Ising model on the body-centred tetragonal lattice, with J₁, J₂, J₃, W and h

The infinite body-centred tetragonal lattice consists of the integer points (x, y, z) with all three coordinates even or all odd, with metric R² = x² + y² + 3z². Each site has a spin σ = ±1, and H = Σ J σᵢσⱼ + Σ W σᵢσⱼσₖ − Σ h σᵢ, counting each pair once, with couplings labelled by symmetry class. W acts on every image of the right triangle (0,0,0), (2,0,0), (0,2,0) (4 per site).

class | R² | example | pairs per site
1 | 4 | (0,0,0) to (2,0,0) | 2
2 | 5 | (0,0,0) to (1,1,1) | 4
3 | 8 | (0,0,0) to (2,2,0) | 2

Bound the ground-state energy per site, E₀, for (J₁, J₂, J₃, W, h) = (5, −4, 2, 1, 9), (3, −2, 2, −1, 2) and (8, 7, 3, 1, 60).

With spatial averages M = ⟨σ⟩, C = ⟨σᵢσⱼ⟩ and T = ⟨σᵢσⱼσₖ⟩, the energy per site is E = 2J₁C₁ + 4J₂C₂ + 2J₃C₃ + 4WT − hM. An inequality that holds in every state of a small cluster can be averaged over all the cluster's symmetry images. That makes it a linear constraint on these moments in any configuration, periodic or not. Below, a, b, c, … are the values on a cluster's sites, in order, and brackets give the classes of their pairs. Each step adds a constraint that the last optimum violates, and minimizes E again. The steps were picked from a wider search, with the final certificate known.

For (5, −4, 2, 1, 9), E = −9M + 10C₁ − 16C₂ + 4C₃ + 4T. Term by term, E ≥ −43 at the moments (M, C₁, C₂, C₃, T) = (1, −1, 1, −1, −1).
On the pair a (0,0,0), b (2,0,0) [in class 1], L₁ = ⟨(1−a)(1−b)⟩ = 1 − 2M + C₁ ≥ 0. It was −2 at the last optimum; now linear programming gives E ≥ −34 at (0, −1, 1, −1, −1).
On the triangle a (0,0,0), b (2,0,0), c (1,1,1) [ab in class 1; ac, bc in 2], ⟨(a+b−c)²⟩ = 3 + 2C₁ − 4C₂ ≥ 1, as the sum is odd, so L₂ = 1 + C₁ − 2C₂ ≥ 0. It was −2; now E ≥ −23 at (1, 1, 1, −1, −1).
On (0,0,0), (2,2,0), (1,1,1) [ac, bc in 2; ab in 3], (a+b−c)² ≥ 1 gives L₃ = 1 − 2C₂ + C₃ ≥ 0. It was −2; now E ≥ −18 at (0, −1, 0, −1, −1).
On (0,0,0), (2,0,0), (0,2,0) [ab, ac in 1; bc in 3], (a+b+c)² ≥ 1 gives L₄ = 1 + 2C₁ + C₃ ≥ 0. It was −2; now E ≥ −17 at (1/3, −1/3, 1/3, −1/3, −1).
On the tetrahedron a (0,0,0), b (2,0,0), c (0,2,0), d (1,1,1), add these lines, whose means follow the arrows:
  2d − (a + b + c) → −M
  ab + ac → 2C₁
  −2(ad + bd + cd) → −6C₂
  bc → C₃
  abc → T
Over 2⁴ states the least sum is −3, so L₅ = 3 − M + 2C₁ − 6C₂ + C₃ + T ≥ 0. It was −4/3; now E ≥ −151/11 at (5/11, −1/11, 1/11, −9/11, −1).
On the square a (0,0,0), b (2,0,0), c (0,2,0), d (2,2,0), add:
  a + b + c + d → 4M
  2(ab + ac + bd + cd) → 8C₁
  2(ad + bc) → 4C₃
  3(abc + abd + acd + bcd) → 12T
Over 2⁴ states the least sum is −4, so L₆ = 1 + M + 2C₁ + C₃ + 3T ≥ 0. It was −28/11; now E ≥ −99/8 at (3/8, −1/4, 1/4, −1/2, −1/8).
On a (0,0,0), b (2,0,0), c (0,2,0), d (2,2,0), e (1,1,1) [ab, ac, bd, cd in 1; ae, be, ce, de in 2; ad, bc in 3], ⟨(a+b+c+d−e−2)²⟩ = 9 − 12M + 8C₁ − 8C₂ + 4C₃ ≥ 1, so L₇ = 2 − 3M + 2C₁ − 2C₂ + C₃ ≥ 0. It was −5/8; now E ≥ −35/3 at (1/3, −1/3, 1/3, 1/3, −1/3).
The certificate is E + 35/3 = (23/12)L₁ + (1/12)L₂ + (9/4)L₅ + (7/12)L₆ + (7/6)L₇, in which no term is negative. From above, a search of periodic cells suggests σ = −1 only where x − y ≡ 0 mod 3 (3-site cell). Per cell 4 of 6, 4 of 12 and 2 of 6 pairs are antiparallel, which matches the optimum, so E₀ = −35/3.
Relative to the ordering energy (a uniformly random configuration’s energy minus this one’s), 35/3, the gap went 269%, 191%, 97%, 54%, 46%, 18%, 6.1%, 0, and dropping one constraint reopens it to 8.0% (L₁), 0.25% (L₂), 29% (L₅), 14% (L₆) or 6.1% (L₇). For general couplings the multipliers are (40W + 7h − 4J₁ − 4J₂ − 38J₃)/12 on L₁, (28J₁ + 4J₂ − 10J₃ − 40W − 7h)/12 on L₂, (8W + h − 4J₁ − 4J₂ − 2J₃)/4 on L₅, (4J₁ + 4J₂ + 2J₃ + 8W − h)/12 on L₆ and (4J₁ + 4J₂ + 14J₃ − 16W − h)/6 on L₇. Varying h alone, the proof holds for 40/7 ≤ h ≤ 64/7.

For (3, −2, 2, −1, 2), E = −2M + 6C₁ − 8C₂ + 4C₃ − 4T. With L₁ to L₇, E ≥ −92/9 at (1/9, −1/3, 1/3, −1/3, 1).
On the sites of L₆, add:
  −(a + b + c + d) → −4M
  2(ab + ac + bd + cd) → 8C₁
  2(ad + bc) → 4C₃
  −3(abc + abd + acd + bcd) → −12T
Over 2⁴ states the least sum is −4, so L₈ = 1 − M + 2C₁ + C₃ − 3T ≥ 0. It was −28/9; now E ≥ −6 at (0, −1/3, 1/3, −1/3, 0).
On a (0,0,0), b (2,0,0), c (0,2,0), d (2,2,0), e (1,1,1), add:
  −(a + b + c + d) → −4M
  2(ab + ac + bd + cd) → 8C₁
  −2(ae + be + ce + de) → −8C₂
  2(ad + bc) → 4C₃
  −(abc + abd + acd + bcd) → −4T
Over 2⁵ states the least sum is −4, so L₉ = 1 − M + 2C₁ − 2C₂ + C₃ − T ≥ 0. It was −2/3; now E ≥ −16/3 at (−1, −1/3, 1/3, −1/3, 1/3).
On (0,0,0), (2,2,0) [in class 3], L₁₀ = ⟨(1+a)(1+b)⟩ = 1 + 2M + C₃ ≥ 0. It was −4/3; now E ≥ −5 at (−1/2, 0, 1/2, 0, 1/2).
On the sites of L₅, add:
  a + b + c − 2d → M
  ab + ac → 2C₁
  −2(ad + bd + cd) → −6C₂
  bc → C₃
  −abc → −T
Over 2⁴ states the least sum is −3, so L₁₁ = 3 + M + 2C₁ − 6C₂ + C₃ − T ≥ 0. It was −1; now E ≥ −14/3 at (−1/3, 0, 1/3, −1/3, 1/3).
The certificate is E + 14/3 = (5/6)L₃ + (1/2)L₈ + (13/6)L₉ + (1/6)L₁₀ + (1/3)L₁₁. Take σ = +1 only where 5x − y ≡ 0, 2, 6, 20 mod 24 (12-site cell). Per cell 12 of 24, 16 of 48 and 16 of 24 pairs are antiparallel, which matches the optimum, so E₀ = −14/3.
Relative to the ordering energy, 14/3, the gap went 119%, 29%, 14%, 7.1%, 0, and dropping one constraint reopens it to 20% (L₃), 14% (L₈), 29% (L₉), 2.9% (L₁₀) or 7.1% (L₁₁). As T = 1/3 − (1/6)L₃ − (1/2)L₈ + (2/3)L₉ + (1/6)L₁₀ − (1/6)L₁₁, any configuration within ε of E₀ has 1/3 − ε ≤ T ≤ 1/3 + ε.

For (8, 7, 3, 1, 60), E = −60M + 16C₁ + 28C₂ + 6C₃ + 4T. With L₁ to L₁₁, E ≥ −82 at (1, 1, −1, −1, −1).
On (0,0,0), (1,1,1) [in class 2], L₁₂ = ⟨(1−a)(1−b)⟩ = 1 − 2M + C₂ ≥ 0. It was −2; now E ≥ −38 at (0, −1, −1, 1, 0).
On the sites of L₂, (a+b+c)² ≥ 1 gives L₁₃ = 1 + C₁ + 2C₂ ≥ 0. It was −2; now E ≥ −334/9 at (1/3, −1/3, −1/3, −1/3, −1/9).
On the tetrahedron a (0,0,0), b (2,0,0), c (1,−1,1), d (1,1,1) [ab, cd in 1; ac, ad, bc, bd in 2], ⟨(a+b+c+d−1)²⟩ = 5 − 8M + 4C₁ + 8C₂ ≥ 1, so L₁₄ = 1 − 2M + C₁ + 2C₂ ≥ 0. It was −2/3; now E ≥ −1162/33 at (5/11, 1/11, −1/11, −1, −7/33).
On the sites of L₃, (a+b+c)² ≥ 1 gives L₁₅ = 1 + 2C₂ + C₃ ≥ 0. It was −2/11; now E ≥ −1574/45 at (7/15, 1/15, −1/15, −13/15, −11/45).
On the sites of L₁₀, L₁₆ = ⟨(1−a)(1−b)⟩ = 1 − 2M + C₃ ≥ 0. It was −4/5; now E ≥ −32 at (1/2, 0, 0, 0, −1/2).
On the sites of L₉, add:
  −7(a + b + c + d) − 16e → −44M
  2(ab + ac + bd + cd) → 8C₁
  8(ae + be + ce + de) → 32C₂
  2(ad + bc) → 4C₃
  3(abc + abd + acd + bcd) → 12T
Over 2⁵ states the least sum is −20, so L₁₇ = 5 − 11M + 2C₁ + 8C₂ + C₃ + 3T ≥ 0. It was −2; now E ≥ −88/3 at (1/2, 0, 0, 0, 1/6).
On (0,0,0), (2,0,0), (0,2,0) [ab, ac in 1; bc in 3; abc in T], L₁₈ = ⟨(1−a)(1−b)(1−c)⟩ = 1 − 3M + 2C₁ + C₃ − T ≥ 0. It was −2/3; now E ≥ −27 at (1/2, 0, 0, 1/2, 0).
The certificate is E + 27 = (7/2)L₁ + 7L₁₂ + (1/2)L₁₄ + (5/2)L₁₇ + (7/2)L₁₈. Take σ = −1 only where 3x − y ≡ 0 mod 8 (4-site cell). Per cell 4 of 8, 8 of 16 and 2 of 8 pairs are antiparallel, which matches the optimum, so E₀ = −27.
Relative to the ordering energy, 27, the gap went 204%, 41%, 37%, 30%, 30%, 19%, 8.6%, 0, and dropping one constraint reopens it to 6.2% (L₁), 26% (L₁₂), 1.2% (L₁₄), 19% (L₁₇) or 8.6% (L₁₈). For general couplings the multipliers are (4J₁ − 8J₂ − 10J₃ + 8W + h)/4 on L₁, (h − 4J₁ − 2J₃ − 8W)/2 on L₁₂, (4J₁ + 8J₂ − 6J₃ − 8W − h)/4 on L₁₄, (J₃ + 2W)/2 on L₁₇ and (3J₃ − 2W)/2 on L₁₈. Varying J₂ alone, the proof holds for 27/4 ≤ J₂ ≤ 35/4. Below 27/4 the structure is beaten by σ = −1 only where 2x + y ≡ 0 mod 5 (5-site cell), with moments (3/5, 1/5, 1/5, 1/5, −1/5). Above 35/4 it is beaten by σ = −1 only where y ≡ 0 mod 3 (3-site cell), with moments (1/3, 1/3, −1/3, −1/3, 1/3).

The searches whose results were kept took 1 s.